Weighted clusters for the spin-1/2 Heisenberg model in a field on a bond-depleted square lattice, J = (1, 1, 1, 1), h = 2.5

Spins 1/2 sit on an infinite square lattice with 1/6 of its bonds removed. Its 2D cell has six sites (A1, A2, B1, B2, C1, C2), and B2(1,0) is B2 shifted by (1,0) cells. Each cell's ten bonds form four symmetry classes:
class 1, J₁ = 1: B1–B2, B1–B2(1,0) (making chains)
class 2, J₂ = 1: A1–C2, A1–C2(1,0), A2–C1, A2–C1(−1,0) (making chains)
class 3, J₃ = 1: A1–C1, A2–C2 (making dimers)
class 4, J₄ = 1: A1–B1, A2–B2(0,−1) (making dimers)
H = Σ J Sᵢ·Sⱼ − h Σ Sᶻᵢ counts each bond once, with h = 2.5 and ħ = 1. Bound the ground-state energy per site, e.

Bounds are rounded outwards (lower ones down, upper ones up), and the levels in the term-by-term sum down. Unless stated otherwise, gaps and percentages come from the printed numbers.

Let c₁, c₂, c₃, c₄ be the means of ⟨S·S⟩ over each class and m(A), m(B), m(C) those of ⟨Sᶻ⟩ over each letter's sites. Then e = (1/3)c₁ + (2/3)c₂ + (1/3)c₃ + (1/3)c₄ − (5/6)m(A) − (5/6)m(B) − (5/6)m(C). Let each bond take the field 0.625 |J| from an A site, (5/6)|J| from a B site and (5/6)|J| from a C site. One bond splits by its total Sᶻ, with levels −0.75, 0.25, −7/12, 13/12 in class 1; −0.25 ± √(0.5² + (5/48)²), −23/48, 47/48 in classes 2, 3 and 4. Term by term, e ≥ −(1/3) × 0.75 − (4/3) × 0.7608 = −1.2644.

Any state bounds e from above. These repeat a unit along the given cell vectors, perhaps with commuting or disjoint gates on top, so that interval arithmetic can evaluate them on the infinite lattice.
optimized unit | repeated by | e ≤
twelve unentangled spins | (1,0) (0,2) | −0.8934
twelve spins with 20 commuting gates exp(−iθSᶻSᶻ), one a bond, in local axes | (1,0) (0,2) | −0.9255
two 12-site clusters | (2,0) (0,2) | −0.9267
one 15-site and one 9-site cluster joined by three 4-site, two 3-site and one 2-site gate | (2,0) (1,−2) | −0.9370

For Anderson's cluster bound, spread one cell's total couplings, 2 for c₁, 4 for c₂, 2 for c₃, 2 for c₄, −5 for m(A), −5 for m(B) and −5 for m(C), over the matching terms in a cluster, to make an operator W. Averaged over its symmetry copies, ⟨W⟩ = 6e in the ground state, so e ≥ λ/6 for its lowest eigenvalue λ. The weights can be tuned, and other terms added with weights that cancel over equivalent places, since neither changes that average. These are five of 38 clusters tried with tuned weights, each the best trade-off of bound and simplicity in its size range, except IV, picked as a weaker contrast:
I, a class-2 bond with its five neighbours and one further site: A1, C2, A2, C1, B1, A1(−1,0), C2(1,0), B2
II, a class-2 bond with its five neighbours and three further sites: A1, C2, A2, C1, B1, A1(−1,0), C2(1,0), A2(1,0), B2, B2(1,0)
III, a class-2 bond with its five neighbours and five further sites: A1, C2, A2, C1, B1, A1(−1,0), C2(1,0), A2(1,0), B2, B1(−1,0), B2(1,0), B2(0,−1)
IV, a class-1 bond with its four neighbours and six further sites: B1, B2, A1, A2(0,1), B1(−1,0), B2(1,0), C2, C1(0,1), A1(−1,0), A2(1,1), C1, C2(0,1)
V, C1 with its three neighbours and ten further sites: C1, A1, A2, A2(1,0), B2(0,−1), B2(1,−1), B1(0,−1), A1(0,−1), C2, C2(1,0), C1(1,0), C1(−1,0), A1(1,0), A1(−1,0)

The table has certified lower bounds on e, with the number of free weights in brackets. The gap is from a row's best bound to the best trial state's energy, relative to that energy's magnitude, 0.9370.
cluster | sites | bonds by class | equal weights | tuned weights | added pair terms | added three-site terms | gap | seconds
I | 8 | 1+4+2+1 | −1.1195 | −0.9831 (9) | −0.9724 (27) | −0.9710 (73) | 3.6% | 0.9
II | 10 | 2+5+3+1 | −1.1377 | −0.9664 (14) | −0.9613 (58) | not run | 2.6% | 1
III | 12 | 3+5+3+3 | −1.0221 | −0.9616 (19) | −0.9553 (91) | not run | 2.0% | 8
IV | 12 | 3+4+2+4 | −1.0490 | −0.9972 (6) | −0.9932 (26) | −0.9902 (122) | 5.7% | 10
V | 14 | 2+8+5+3 | −1.0328 | −0.9595 (12) | −0.9546 (44) | not run | 1.9% | 29
On V, tuned weights close 77% of the gap from −1.0328 and added pair terms 5.1%. The 10 sites of II beat the 12 of IV by 0.0289.

Number the sites of I from 1 to 8. Each row's terms share its weight evenly.
for | terms | equal weight | mean in a ground state of that W | tuned weight
c₁ | 5–8 | 2 | 0.092 | 2
c₂ | 1–2 | 1 | −0.323 | 2.1
c₂ | 1–7 | 1 | −0.209 | 0.7
c₂ | 2–6 | 1 | 0.206 | 0.8
c₂ | 3–4 | 1 | 0.210 | 0.4
c₃ | 1–4 | 1 | −0.258 | 1.1
c₃ | 2–3 | 1 | 0.190 | 0.9
c₄ | 1–5 | 2 | −0.526 | 2
m(A) | 1 | −5/3 | −0.167 | −3.7
m(A) | 3 | −5/3 | 0.491 | −0.8
m(A) | 6 | −5/3 | 0.498 | −0.5
m(B) | 5 | −2.5 | 0.316 | −3.4
m(B) | 8 | −2.5 | 0.482 | −1.6
m(C) | 2 | −5/3 | 0.436 | −3.4
m(C) | 4 | −5/3 | 0.464 | −1.2
m(C) | 7 | −5/3 | 0.480 | −0.4
Equal weights let m(A) be −0.167 on site 1 but 0.498 on the equivalent site 6. Tuning gives these two terms the weights −3.7 and −0.50, and both means become 0.145 in a mixture of the tuned W's lowest states. For total Sᶻ = 0, 1, 2, 3, 4, W's lowest levels are −5.4723, −5.7472, −5.8991, −5.8576, −5.0000, and no other sector goes below the least of them. With these rounded weights, interval Cholesky factorization proves W ≥ −5.8991, so e ≥ −0.9832. The table's −0.9831 comes from a separate certificate, with the weights tuned to seven decimals.

That optimum still tells apart operators that the lattice makes equivalent. Added terms equalize the sets (a), (b) and (c) in turn, each the best of up to four tried, using three of the 18 further free weights.
set | added terms | mean just before its turn | weight
(a) | SˣSˣ + SʸSʸ on 1–3 | 0.189 | −0.49
(a) | SˣSˣ + SʸSʸ on 3–6 | 0.334 | 0.49
(b) | SˣSˣ + SʸSʸ on 2–5 | 0.130 | −0.48
(b) | SˣSˣ + SʸSʸ on 5–7 | 0.162 | 0.48
(c) | SˣSˣ + SʸSʸ on 3–7 | −0.191 | −0.18
(c) | SˣSˣ + SʸSʸ on 4–6 | −0.158 | 0.18
The 16 earlier weights are now 2, 1.77, 0.9, 1.1, 0.23, 1.01, 0.99, 2, −3.72, −0.66, −0.62, −3.33, −1.67, −3.61, −1.03, −0.36. With this rounding, W ≥ −5.8465, so e ≥ −0.9745, a gain of 0.0087. With unrounded weights, the three steps bring 79%, 15% and 6% of the gain. The table's −0.9724 comes from a separate certificate, with all 27 free weights tuned to seven decimals.

The best lower bound is the table's entry for V with added pair terms, whose certificate isn't printed. So −0.9546 ≤ e ≤ −0.9370, which is 0.0436 to 0.0612 below the unentangled state's −0.8934. Diagonalizing 12 sites with periods (2,0) (0,1) gives an uncertified −0.9261, which the upper bound rules out for the infinite lattice.
uncertified mean | optimum of cluster V | best trial state | difference × coefficient in e
c₁ | −0.0698 | 0.0014 | 0.0237
c₂ | −0.1387 | −0.1330 | 0.0038
c₃ | −0.1437 | −0.1431 | 0.0002
c₄ | −0.1674 | −0.1391 | 0.0094
m(A) | 0.2023 | 0.1935 | 0.0073
m(B) | 0.3304 | 0.3605 | −0.0251
m(C) | 0.3495 | 0.3518 | −0.0019
The last column adds up to 0.0174, which differs from cluster V's gap of 0.0176 owing to rounding.

Retuning cluster III, without added terms, at other values of h gives these bounds, beside some of its uncertified means:
h | e ≥ | m(A) | m(B) | m(C)
1 | −0.6799 | −0.04 | 0.13 | 0.22
1.5 | −0.7462 | 0.01 | 0.21 | 0.28
2 | −0.8383 | 0.08 | 0.26 | 0.31
3 | −1.1231 | 0.30 | 0.43 | 0.38
3.5 | −1.3334 | 0.50 | 0.50 | 0.50
4.5 | −1.8334 | 0.50 | 0.50 | 0.50
Used as a trial state at another h, the original ground state has energy e + (−(1/3)m(A) − (1/3)m(B) − (1/3)m(C))(h − 2.5), which can't be below that row's bound. Since e ≤ −0.9370, h = 3 gives (1/3)m(A) + (1/3)m(B) + (1/3)m(C) ≤ (−1.1231 + 0.9370)/(−0.5) ≤ 0.373 and h = 2 gives (1/3)m(A) + (1/3)m(B) + (1/3)m(C) ≥ (−0.8383 + 0.9370)/0.5 ≥ 0.197.